Two-mode Dicke model of 5 + 1 qubits

Qubits with Pauli matrices X, Y, Z form groups of N = 5 and 1, and Σₛ sums over group s. They couple to two untruncated modes through q = a + a†, q′ = b + b† and yₛ = ΣₛXᵢ/√Nₛ. In units of a's quantum,
H = a†a + 2.25b†b + 0.25Σ₁Zᵢ + 2Σ₂Zᵢ + 0.6qy₁ + 0.6qy₂ + 0.25q′y₂.
Enclose the ground energy E over all spin sectors, and ⟨q²⟩.

Bounds are rounded outwards (lower ones down, upper ones up), and product states' energies are rounded up. Gaps come from the printed numbers.

With |A|² = A†A, a†a = |a − a†|²/4 + q²/4 − 1/2, so the commuting coordinates x = (q, q′, y₁, y₂) have the potential xᵀKx/4, with K = [1, 0, 1.2, 1.2; 0, 2.25, 0, 0.5; 1.2, 0, 0, 0; 1.2, 0.5, 0, 0]. The qubits' splittings are Δ = 0.5, 4. If each group were an oscillator (Holstein–Primakoff), the squared frequencies would be the eigenvalues of diag(1, 2.25, 0.5, 4)(K + diag(0, 0, 0.5, 4)), so z⁴ − 22.3125z³ + 98.848125z² − 57.938125z − 44.3025 = 0 and z ≈ −0.426, 1.29, 4.88, 16.6. A negative root means that ⟨X⟩ = 0 is unstable at large N, so there is no estimate. A product state with ⟨X⟩ = 0.966, 0.727, and each mode in its best Gaussian state, gives E ≤ −4.7117. Ritz's method on 5952 permutation-symmetric states about ⟨X⟩ = 0 gives E ≤ −4.7542, a gain of C ≈ 0.0425.

From below, subtract |A|²/4 for one operator A on each mode and each qubit, as if the ground state were a Gaussian in x.
For a: A = (a − a†) + 0.903q − 0.014q′ + 1.323y₁ + 0.329y₂. Its commutator leaves (0.903 − 1)/2 = −0.0485.
For b: A = 1.5(b − b†) − 0.021q + 1.495q′ + 0.025y₁ + 0.151y₂. Its commutator leaves (2.2425 − 2.25)/2 = −0.00375.
For a qubit of group 1: A = −icY + 1.386(X − y₁/√5) + (0.201q + 0.002q′ + 0.361y₁ − 0.023y₂)/√5. Its own X has the weight 1.386 + (0.361 − 1.386)/5 = 1.181, so c = 0.5/1.181 ≈ 0.42337 makes the commutator supply 0.25Z. In the sum over the group, Σ(X − y/√N)² = N − y² and its cross terms cancel, so the group costs 5(c² + 1.386²)/4 ≤ 2.6253.
For the single qubit: A = −icY + 0.378q + 0.115q′ − 0.179y₁ + 2.405y₂, with c = 4/2.405. Adding 2.434²(y₂² − 1)/4 = 0 makes its cost (c² + 2.434²)/4 ≤ 2.1727.
Let W's rows be the linear forms in x that end each A. What is left of K is
K + diag(0, 0, 1.386², 2.434²) − WᵀW = [0.000865, 0.000165, 0.000957, 0.001617; 0.000165, 0.00155, 0.00101, 0.002332; 0.000957, 0.00101, 0.00768, −0.000244; 0.001617, 0.002332, −0.000244, 0.00876].
That is positive semidefinite, with the nonzero pivots 8.7e-4, 0.0015, 0.0062, 0.0014, so E ≥ −0.0485 − 0.00375 − 2.6253 − 2.1727 = −4.85025.

With more digits, and with parts of W left out:
restriction | lower bound | gap/C | time
no x in the modes' A (adiabatic) | −6.337 | 37 | 20 ms
W diagonal | −6.742 | 47 | 20 ms
no q or q′ in the qubits' A | −5.017 | 6.2 | 20 ms
no y in the modes' A | −5.202 | 11 | 20 ms
no restriction | −4.8422 | 2.1 | 20 ms

Re-optimized squares give H + 0.05q² ≥ −4.3299 and H − 0.05q² ≥ −5.6585. Subtracting E ≤ −4.7542 and dividing shows 8.486 ≤ ⟨q²⟩ ≤ 18.086 in the ground state, where a's vacuum has 1.

With one thing changed, and C taken afresh in each row:
change | product state's ⟨X⟩ | its energy | oscillator estimate | E | gap/C
mode–qubit couplings × 0.25 | 0, 0 | −3.250000 | −3.271399 | [−3.271219, −3.271179] | 0.0019
× 0.5 | 0, 0 | −3.2500 | −3.3664 | [−3.3556, −3.3533] | 0.022
× 0.75 | 0.864, 0.438 | −3.567 | unstable | [−3.732, −3.668] | 0.63
× 1.5 | 0.994, 0.934 | −8.976 | unstable | [−9.066, −8.989] | 5.9
× 2 | 0.998, 0.978 | −15.4366 | unstable | [−15.5003, −15.4410] | 13
each N × 4 | 0.966, 0.727 | −18.846 | unstable | [−18.967, −18.886] | 2.0
each N × 20 | 0.966, 0.727 | −94.234 | unstable | [−94.352, −94.273] | 2.0